Free energy of the spin-½ Heisenberg model on the checkerboard lattice with two types of bond at T = 4

The infinite checkerboard lattice has sites A and B in each cell (x,y). With a bare letter meaning cell 0, the bonds of type 1 are the translates of A–A(1,0), A–B(1,0), A–B(0,−1) and B–B(0,1); those of type 2 are the translates of A–B and A–B(1,−1). Each site has Pauli matrices σ = (X, Y, Z), and H is the sum of σᵢ·σⱼ over bonds of type 1 and −(1/2) σᵢ·σⱼ over bonds of type 2. Bound f = −T ln tr e^(−H/T) per site.

Bounds are rounded outwards (lower ones down, upper ones up). Gaps and their scale Δ come from the printed numbers, and Δ is rounded up.

Cover the lattice with copies of a tile of N sites. The product of their Gibbs states gives Nf ≤ −T ln tr e^(−H_tile/T) + ⟨cut bonds⟩ (Gibbs–Bogoliubov). For a lower bound, put bonds related by H's symmetries in one class, and divide each coupling in the tile by the share of its class that the tiles keep. H is then the mean of that tiling's symmetric images, and as f is concave in H, Nf is at least the scaled tile's free energy.

The tile 1 = A(−1,0), 2 = B has these levels.
total spin 0: −3
total spin 1: 1
The trace is e^(3/4) + 3e^(−1/4) ≈ 4.4534, and the cut bonds average zero, so f ≤ −2.9873. It lacks a class of bond, and so gives no lower bound.

The tile 1 = B(0,−1), 2 = A(−1,0), 3 = A, 4 = B, repeated by (2,0) and (1,1), has these levels.
total spin 0: −9, 3
total spin 1: −5, 1 (×2)
total spin 2: 3
The trace is e^(9/4) + 3e^(5/4) + 6e^(−1/4) + 6e^(−3/4) ≈ 27.466, so f ≤ −3.3129. Scaling 1–2, 1–3, 2–3, 1–4, 2–4, 3–4 by 2 makes the trace e^(9/2) + 3e^(5/2) + 6e^(−1/2) + 6e^(−3/2) ≈ 131.54, so f ≥ −4.8794.

These are the bounds from the tiles found to keep the most squared coupling, with times that leave out that search.
N | bonds kept | f ≥ | f ≤ | time
2 | 1 of 6 | – | −2.9873 | <0.01 s
4 | 6 of 12 | −4.8794 | −3.3129 | 0.01 s
8 | 14 of 24 | −4.5108 | −3.4002 | 0.05 s
12 | 23 of 36 | −4.2980 | −3.4356 | 2 s

Now order the sites by y, then x, then letter. Give each a shield, a few earlier sites, and let h be its bonds to earlier sites. By strong subadditivity, f is at least the mean over sites of ⟨h⟩ − T[S(site and shield) − S(shield)]. Each term alone is at least −T ln λmax(R), where R is e^(−h/T) traced over the site.
A has the earlier neighbours A(−1,0), B(1,−1), B(0,−1), and R has eigenvalues 2.043 (×2), 2.528 (×4), 2.958 (×2). Its shield then grows by B(2,−1), B(3,−1), B(−1,0).
B has the earlier neighbours A, A(−1,0), B(0,−1), and R has eigenvalues 2.043 (×2), 2.528 (×4), 2.958 (×2). Its shield then grows by B(−1,0), B(−2,0), B(1,−1).
So −2 ln(2.958 × 2.958) gives f ≥ −4.34. The Markov entropy decomposition instead minimizes that mean over density matrices that agree wherever their images under H's symmetries overlap, with shields grown to k sites. Its gap to the best tiling's f ≤ −3.4356 is given relative to Δ = 1.08, the most that the best lower bound lets f lie below −T ln 2.
k | unknown averages | f ≥ | gap/Δ | time
3 | 13 | −3.9772 | 50% | 0.1 s
4 | 44 | −3.8784 | 41% | 0.2 s
5 | 169 | −3.8597 | 39% | 1 s
6 | 590 | −3.8484 | 38% | 9 s

These are some uncertified averages in the density matrices that attain those bounds, with a dash where none of them holds the sites.
average | k = 3 | k = 4 | k = 6
⟨XX⟩ on A, A(1,0) | −0.358 | −0.336 | −0.322
⟨XX⟩ on A, B(1,0) | −0.358 | −0.335 | −0.328
⟨XX⟩ on A, B | 0.245 | 0.211 | 0.195
⟨ZZ⟩ on A, B(2,−1) | −0.443 | −0.179 | −0.103
⟨ZZ⟩ on A(−1,0), B(2,−1) | – | 0.225 | 0.090
⟨ZZ⟩ on B(1,−1), B(0,−1) | −0.443 | −0.166 | −0.125
⟨ZZ⟩ on B(0,−1), B(2,−1) | – | 0.226 | 0.072
⟨ZZ⟩ on B(0,−1), B(−1,0) | – | 0.211 | 0.084

With translations as the only lattice symmetry, k = 5 gives −3.8689. For comparison, the high-temperature series −T ln 2 − (27/8)T⁻¹ − (39/8)T⁻² + (285/64)T⁻³ is no bound. It is set beside the bounds on f here.
T | k = 5 ≥ | tiles ≤ | series
16 | −11.321 | −11.239 | −11.319
8 | −6.041 | −5.861 | −6.035
4 | −3.860 | −3.435 | −3.851
2 | −3.431 | −2.598 | −3.736
1 | −3.557 | −2.404 | −4.490